Whole electrons as constraints: triplet chlorocarbene (HCCl) as the C–Cl bond stretches, (6e, 6o)

The model geometry, chosen for the triplet, is Cs, with these bond lengths in Å: C–Cl 1.66; C–H 1.09. Angle: H–C–Cl 127°. From there C–Cl is set to r = 1.66, 3.3, 4.1 and 5.3 Å, the pieces moving rigidly. At each point H is the Coulomb Hamiltonian of 6 electrons in the 6 active orbitals of a ³A″ CASSCF/cc-pVDZ solution, with 9 inner orbitals (7 a′, 2 a″) kept full. This finite model is defined by its integrals in double precision, and its lower bounds say nothing about the continuum.

The active orbitals are rotated to diagonalize their Löwdin population on one side of the bond, A (C and H), assigned to A if that exceeds ½, and made natural within each side. At 5.3 Å, A has orbitals 1, 2, 3, 4 and 5 of these (Cs labels):
1 (a′): σ(C–H); H 1s 44%, C 2p 31%
2 (a′): on C; C 2s 64%, C 2p 36%
3 (a″): C 2pπ
4 (a′): C 2p
5 (a′): σ*(C–H); H 1s 52%, C 2p 33%
6 (a′): Cl 3p

E(r) is H's lowest triplet eigenvalue, in millihartree (mEh) from −497.882 hartree, and the stretching energy is E(5.3 Å) − E(1.66 Å). Do the density-matrix lower bounds share out fractions of an electron, and what does it buy to forbid that?

Energy bounds are rounded outwards (lower ones down, upper ones up). The gaps and percentages that follow come from the printed numbers, and are rounded up where marked ≤.

⟨H⟩ is linear in the one- and two-electron density matrices (the moments), so its minimum under conditions that every state obeys is a lower bound, here certified in interval arithmetic. The minimizing moments are called the optimum. With annihilators a, occupations n = a†a and their total N, ⟨B†B⟩ ≥ 0 for any linear combination B of monomials aa (D), a†a† (Q) or a†a (G). For aaa (T1) or a†aa (T2), the three-electron terms cancel in ⟨B†B + BB†⟩ ≥ 0. With S_z = S = 1, the sum rules are ⟨X(N↑ − 4)⟩ = ⟨X(N↓ − 2)⟩ = ⟨XS₊⟩ = 0 for X = 1 or a†a.

A count K, meaning a sum of occupations with integer coefficients, has integer eigenvalues, so ⟨(K − j)(K − j − 1)⟩ ≥ 0 for every whole j. This cut is linear in the moments. It says that if ⟨K⟩ has the fractional part f, then K's variance is at least f(1 − f), where G only asks for 0.

Full CI gives a numerically exact trial state Ψ, and a stretching energy of 105.299 mEh. Each lower bound below is followed by its gap to the trial energy, as a share of that. N_A counts the active electrons on A, and is listed by its mean and variance (rounded and uncertified).
r | E ≤ | N_A in Ψ | E ≥ by DQG | its N_A | E ≥ by DQG+T1+T2 | its N_A
1.66 Å | 0.378 | 4.790, 0.389 | −1.85 (2.1%) | 4.791, 0.387 | 0.372 (0.0057%) | 4.790, 0.389
3.3 Å | 104.582 | 4.994, 0.009 | 101.07 (3.3%) | 4.993, 0.010 | 104.577 (0.0047%) | 4.994, 0.009
4.1 Å | 105.188 | 5.000, 0.000 | 101.89 (3.1%) | 5.000, 0.001 | 105.186 (≤ 0.0019%) | 5.000, 0.000
5.3 Å | 105.677 | 5.000, 0.000 | 102.39 (3.1%) | 5.000, 0.000 | 105.676 (≤ 0.00095%) | 5.000, 0.000
At 5.3 Å neither optimum clearly breaks the cut for N_A, but other counts can still be too sharp.

At 5.3 Å, Ψ has the leading weights |221001⟩ 0.955, |201201⟩ 0.032, |021021⟩ 0.0066, |121011⟩ 0.0020 (digits are occupations), and the mean occupations 1.98, 1.93, 1.00, 0.07, 0.02, 1.00. The DQG optimum has 1.98, 1.92, 1.00, 0.08, 0.02, 1.00. A search over coefficients 0 and ±1 now adds, at first one at a time, cuts that are violated by over 0.001 (n with no arrow counts both spins). Each line describes the optimum under the cuts above it, only the first few are shown, and a sum marked ≈ was taken before rounding. From DQG, each line's cut is the best of up to six tried.

From DQG, where E ≥ 102.39:
K = n₁ + n₄↓ + n₅ − n₃ has the mean 1.0357 and the variance 0.0324, below 0.0357×0.9643 = 0.0344 (in Ψ, 1.0364 and 0.0371). Imposing ⟨(K − 1)(K − 2)⟩ ≥ 0 gives E ≥ 102.41, with 0.6% of the gap closed.
K = n₁↓ + n₄↓ + n₅↑ has the mean 1.0345 and the variance 0.0321, below 0.0345×0.9655 = 0.0333 (in Ψ, 1.0349 and 0.0343). Imposing ⟨(K − 1)(K − 2)⟩ ≥ 0 gives E ≥ 102.42, with 0.9% of the gap closed so far.

At 3.3 Å, the orbitals are 1 [σ(C–H), a′], 2 [on C, a′], 3 [C 2pπ, a″], 4 [C 2p, a′], 5 [σ*(C–H), a′] and 6 [Cl 3p, a′], with the first 5 on A. Ψ has the leading weights |221001⟩ 0.945, |201201⟩ 0.031, |211002⟩ 0.0068, |021021⟩ 0.0063, and the mean occupations 1.98, 1.92, 1.00, 0.07, 0.02, 1.01. The DQG optimum has 1.98, 1.91, 1.00, 0.08, 0.02, 1.01.

From DQG, where E ≥ 101.07:
K = n₁↑ + n₄↓ + n₅↑ − n₃ has the mean 0.0361 and the variance 0.0326, below 0.0361×0.9639 = 0.0348 (in Ψ, 0.0363 and 0.0351). Imposing ⟨K(K − 1)⟩ ≥ 0 gives E ≥ 101.09, with 0.6% of the gap closed.
K = n₁↓ + n₄↓ + n₅↑ has the mean 1.0340 and the variance 0.0317, below 0.0340×0.9660 = 0.0328 (in Ψ, 1.0341 and 0.0341). Imposing ⟨(K − 1)(K − 2)⟩ ≥ 0 gains next to nothing.

The lower bounds after up to 6 such cuts each, with the share of each gap that the cut for N_A alone closes, and that all of them close (– if the search found none violated by over 0.001 at the start, or there was no gap):
r | DQG and cuts | N_A alone | all cuts | DQG+T1+T2 and cuts | N_A alone | all cuts
1.66 Å | −1.85 (2.1%) | – | – | 0.372 (0.0057%) | – | –
3.3 Å | 101.09 (3.3%) | – | 0.6% | 104.577 (0.0047%) | – | –
4.1 Å | 101.93 (3.1%) | – | 1.2% | 105.186 (≤ 0.0019%) | – | –
5.3 Å | 102.42 (3.1%) | – | 0.9% | 105.676 (≤ 0.00095%) | – | –

At 5.3 Å, DQG with cuts (2.3 s, the whole search included) is still looser than DQG+T1+T2 without (3.4 s). In this orbital space the stretching energy is at least 102.39 − 0.378 = 102.012 mEh by DQG, and at least 105.676 − 0.378 = 105.298 by DQG+T1+T2.